Free energy of the spin-½ anisotropic XY ferromagnet in a field on the square lattice with axial second neighbours at T = 6

The infinite square lattice with axial second neighbours has a site at each integer (x,y). Bonds join sites that differ by (1,0), (0,1) or (2,0). Each site has Pauli matrices X, Y, Z, and H is the sum of −2 XᵢXⱼ − YᵢYⱼ over bonds and −Zᵢ over sites. Bound f = −T ln tr e^(−H/T) per site.

Bounds are rounded outwards (lower ones down, upper ones up). Gaps and their scale Δ come from the printed numbers, and Δ is rounded up.

Cover the lattice with copies of a tile of N sites. The product of their Gibbs states gives Nf ≤ −T ln tr e^(−H_tile/T) + ⟨cut bonds⟩ (Gibbs–Bogoliubov). For a lower bound, put bonds related by H's symmetries in one class, and divide each coupling in the tile by the share of its class that the tiles keep. H is then the mean of that tiling's symmetric images, and as f is concave in H, Nf is at least the scaled tile's free energy.

The tile 1 = (0,0), 2 = (0,1), repeated by (1,0) and (0,2), has these levels.
even number of ↓: on ↑↑, ↓↓, [−2, −1; −1, 2] gives −√5, √5
odd number of ↓: on ↑↓, ↓↑, [0, −3; −3, 0] gives −3, 3
The trace is e^(1/2) + e^(0.372678) + e^(−0.37268) + e^(−1/2) ≈ 4.3958, and the cut bonds average zero, so f ≤ −4.4419. It lacks a class of bond, and so gives no lower bound.

The tile 1 = (−1,0), 2 = (0,0), 3 = (1,0), repeated by (3,0) and (0,1), has these levels.
even number of ↓: on ↑↑↑, ↑↓↓, ↓↑↓, ↓↓↑, [−3, −1, −1, −1; −1, 1, −3, −3; −1, −3, 1, −3; −1, −3, −3, 1] gives −6, −2, 4 (×2)
odd number of ↓: on ↑↑↓, ↑↓↑, ↓↑↑, ↓↓↓, [−1, −3, −3, −1; −3, −1, −3, −1; −3, −3, −1, −1; −1, −1, −1, 3] gives −2 − 2√7, 2 (×2), −2 + 2√7
The trace is e^(1.21525) + e^(1) + e^(1/3) + 2e^(−1/3) + e^(−0.5486) + 2e^(−2/3) ≈ 10.5227, so f ≤ −4.7070.

The tile 1 = (−2,0), 2 = (−1,0), 3 = (0,0), 4 = (1,0), repeated by (4,0) and (0,1), has these levels.
even number of ↓: the characteristic polynomial has the factor E⁵ + 3E⁴ − 98E³ − 6E² + 1233E − 45, and the levels are −10.955, −3.639, −3, 0.037, 3 (×2), 4.205, 7.353
odd number of ↓: the characteristic polynomial has the factor E⁴ + 6E³ − 80E² − 222E + 887, and the levels are −10.800, −4.755, −√5, 1, √5, 2.421, 5, 7.134
With them unrounded, the trace is e^(1.83) + e^(1.80) + e^(0.79) + e^(0.61) + e^(1/2) + … ≈ 25.34, so f ≤ −4.8485.

These are the bounds from the most compact tiles found, with times that leave out that search.
N | bonds kept | f ≥ | f ≤ | time
2 | 1 of 6 | – | −4.4419 | <0.01 s
3 | 3 of 9 | – | −4.7070 | <0.01 s
4 | 5 of 12 | – | −4.8485 | <0.01 s
5 | 7 of 15 | – | −4.9343 | <0.01 s
6 | 9 of 18 | −7.2021 | −4.9443 | 0.01 s
7 | 11 of 21 | −7.0924 | −4.9933 | 0.02 s
8 | 14 of 24 | −6.9533 | −5.1072 | 0.03 s
9 | 16 of 27 | −6.9334 | −5.1285 | 0.1 s
10 | 19 of 30 | −6.8407 | −5.2100 | 0.5 s

Now order the sites by y, then x. Give each a shield, a few earlier sites, and let h be its bonds to earlier sites plus its field. By strong subadditivity, f is at least the mean over sites of ⟨h⟩ − T[S(site and shield) − S(shield)]. Each term alone is at least −T ln λmax(R), where R is e^(−h/T) traced over the site.
(0,0) has the earlier neighbours (−1,0), (−2,0), (0,−1), and R has eigenvalues 2.164 (×2), 2.176 (×2), 2.323, 2.354, 3.232, 3.237. Its shield then grows by (2,−1), (1,−1).
So −6 ln(3.237) gives f ≥ −7.05. The Markov entropy decomposition instead minimizes that mean over density matrices that agree wherever their images under H's symmetries overlap, with shields grown to k sites. Its gap to the best tiling's f ≤ −5.2100 is given relative to Δ = 2.24, the most that the best lower bound lets f lie below −T ln 2.
k | unknown averages | f ≥ | gap/Δ | time
3 | 63 | −6.6429 | 64% | 0.07 s
4 | 236 | −6.5259 | 59% | 0.3 s
5 | 529 | −6.3986 | 53% | 3 s

These are some uncertified averages in the density matrices that attain those bounds.
average | k = 3 | k = 4 | k = 5
⟨XX⟩ on (0,0), (1,0) | 0.779 | 0.777 | 0.814
⟨YY⟩ on (0,0), (1,0) | 0.082 | 0.076 | 0.067
⟨XX⟩ on (0,0), (0,1) | 0.779 | 0.751 | 0.762
⟨YY⟩ on (0,0), (0,1) | 0.079 | 0.091 | 0.090
⟨XX⟩ on (0,0), (2,0) | 0.690 | 0.732 | 0.792
⟨YY⟩ on (0,0), (2,0) | 0.123 | 0.073 | 0.067
⟨Z⟩ on (0,0) | 0.085 | 0.087 | 0.085
⟨XX⟩ on (0,0), (2,−1) | 0.789 | 0.728 | 0.808
⟨XX⟩ on (−1,0), (0,−1) | 0.961 | 0.925 | 0.786

For comparison, the high-temperature series −T ln 2 − 8T⁻¹ − 9T⁻² − (59/3)T⁻³ is no bound. It is set beside the bounds on f here.
T | k = 4 ≥ | tiles ≤ | series
24 | −17.141 | −16.864 | −16.986
12 | −9.402 | −8.796 | −9.058
6 | −6.526 | −5.210 | −5.833
3 | −6.155 | −4.211 | −6.475
3/2 | −6.187 | −4.060 | −16.200